A particle in a floor plan of 15 rectangles

· · A B C ·
· D E F G ·
H I J K L M
· N O · · ·

The columns are 2, 2, 2, 2, 2 and 2 wide, and the rows, from the top, 2, 4, 1 and 4 high. Bound the lowest eigenvalue λ of the continuum −∇² in the lettered region, with ψ = 0 on its walls. How much does λ rise when one rectangle is removed?

Bounds, including those on each rise, are rounded outwards (lower ones down, upper ones up). Gaps and rises come from the printed bounds.

Enlarging the region lowers λ, so the enclosing 12×11 box gives λ ≥ π²(1/144 + 1/121) ≥ 0.1501. Rounding it into a disc of the same area 72 also lowers it (Faber–Krahn), so λ ≥ 2.4048²π/72 ≥ 0.2523. Along a wall-to-wall chord of length ℓ, the kinetic energy is at least π²/ℓ² per unit probability. Summed over the axis-parallel chords through a point, 1/ℓ² is 1/144 + 1/121 = 265/17424 in J; 1/144 + 1/81 = 25/1296 in I; 1/121 + 1/64 = 185/7744 in E; 1/144 + 1/49 = 193/7056 in K and L; 1/81 + 1/64 = 145/5184 in D; 1/64 + 1/49 = 113/3136 in F and G; and no less in A, B, C, H, M, N and O. So λ ≥ 265π²/17424 ≥ 0.1501.

The inscribed 6×7 rectangle ABCEFGJKL gives λ ≤ 85π²/1764 ≤ 0.4756. A better trial state mixes the normalized ground states of three rectangles, each extended by zero: u₁ on ABCEFGJKL (6×7, level 0.4756), u₂ on DEFGIJKL (8×5, level 0.5490) and u₃ on DEIJNO (4×9, level 0.7387). Where they overlap, (∫uᵢuⱼ, ∫∇uᵢ·∇uⱼ) is (0.765, 0.273) for u₁u₂; (0.0998, −0.0877) for u₁u₃; (0.405, 0.112) for u₂u₃. These are rounded to the safe side, and ψ = 10u₁ + 4u₂ + 5u₃ has ∫ψ² ≥ 228.38 and ∫|∇ψ|² ≤ 92.3615, so λ ≤ 0.4045.

Hersch's method gives each shared edge its own number p, and adds p∫ψ² over that edge to the energy on one side and −p∫ψ² on the other, which changes nothing in total. Each rectangle then separates into intervals with these Robin coefficients at their ends (∞ at walls), and λ is at least the lowest rectangle's level. The table gives each interval's two coefficients and its ground state, with rounded constants and coordinates measured within the rectangle, and adds up the exact levels, each rounded down.

rectangle | x ends: ground state | y ends: ground state | level ≥
A | (∞, −0.1): sin(0.716x) | (−0.6, ∞): sinh(0.395(2−y)) | 0.512 − 0.157 = 0.355
B | (0.1, 0.38): cos(0.456x − 0.22) | (−0.4, ∞): sin(0.380(2−y)) | 0.207 + 0.144 = 0.351
C | (−0.38, ∞): sin(0.414(2−x)) | (−0.37, ∞): sin(0.430(2−y)) | 0.171 + 0.185 = 0.356
D | (∞, −0.43): sin(0.320x) | (0.21, ∞): sin(0.493(4−y)) | 0.102 + 0.243 = 0.345
E | (0.43, 0.01): cos(0.414x − 0.80) | (0.37, 0.6): cos(0.420y − 0.72) | 0.171 + 0.176 = 0.347
F | (−0.01, 0.4): cos(0.388x + 0.026) | (0.76, 0.4): sin(0.444y + 0.53) | 0.150 + 0.197 = 0.347
G | (−0.4, ∞): sin(0.380(2−x)) | (0.93, 0.37): sin(0.451y + 0.45) | 0.144 + 0.203 = 0.347
H | (∞, −3.08): sinh(3.08x) | (∞, ∞): sin(πy) | −9.487 + 9.869 = 0.382
I | (3.08, −0.22): sin(0.497x + 0.16) | (0.4, −0.21): cos(0.316y − 0.90) | 0.247 + 0.099 = 0.346
J | (0.22, 0.55): cos(0.569x − 0.37) | (0.63, −0.37): sin(0.157y + 0.24) | 0.323 + 0.024 = 0.347
K | (−0.55, 0.31): cosh(0.584(2−x) + 0.59) | (∞, −0.76): sin(0.828y) | −0.341 + 0.686 = 0.345
L | (−0.31, 3.08): sin(0.384(2−x) + 0.12) | (∞, −0.93): sin(0.455y) | 0.147 + 0.207 = 0.354
M | (−3.08, ∞): sinh(3.08(2−x)) | (∞, ∞): sin(πy) | −9.487 + 9.869 = 0.382
N | (∞, −0.13): sin(0.693x) | (∞, −0.4): sinh(0.356y) | 0.479 − 0.127 = 0.352
O | (0.13, ∞): sin(0.860(2−x)) | (∞, −0.63): sinh(0.621y) | 0.740 − 0.387 = 0.353

Hence λ ≥ 0.345, set by D and K. Subdividing tightens this. Each row below uses the optimal p on its grid for the lower bound, and Rayleigh–Ritz with piecewise biquadratic functions for the upper one. Graded parts grow as 1:3:5:… from both ends.

parts per side | numbers p | functions | lower | upper | gap/upper | time
1 | 20 | 41 | 0.348 | 0.374 | 7.0% | 7 ms
2 equal | 100 | 201 | 0.358 | 0.371 | 3.5% | 20 ms
4 equal | 440 | 881 | 0.3637 | 0.3695 | 1.6% | 40 ms
8 equal | 1840 | 3681 | 0.3665 | 0.3691 | 0.70% | 0.1 s
8 graded | 1840 | 3681 | 0.3675 | 0.3689 | 0.38% | 0.1 s
16 graded | 7520 | 15041 | 0.36841 | 0.36879 | 0.10% | 1.2 s

The certificate's 0.345 closes 80% of the gap between Faber–Krahn's 0.2523 and the upper bound 0.36879.

Removing a rectangle can only raise λ. The same method encloses the new level, here for seven of the rectangles, favouring the well-occupied ones, beside the (uncertified) probability that each held before. Rises are measured from [0.36841, 0.36879].

removed | probability | lower | upper | rise
D | 6.5% | 0.4698 | 0.4700 | 27% to 28%
E | 33% | 0.8031 | 0.8036 | 117% to 119%
F | 36% | 0.7107 | 0.7117 | 92% to 94%
G | 8.2% | 0.4821 | 0.4832 | 30% to 32%
I, which cuts off H | 1.4% | 0.4052 | 0.4060 | 9.8% to 11%
J | 3.3% | 0.4484 | 0.4493 | 21% to 22%
K | 1.1% | 0.4392 | 0.4406 | 19% to 20%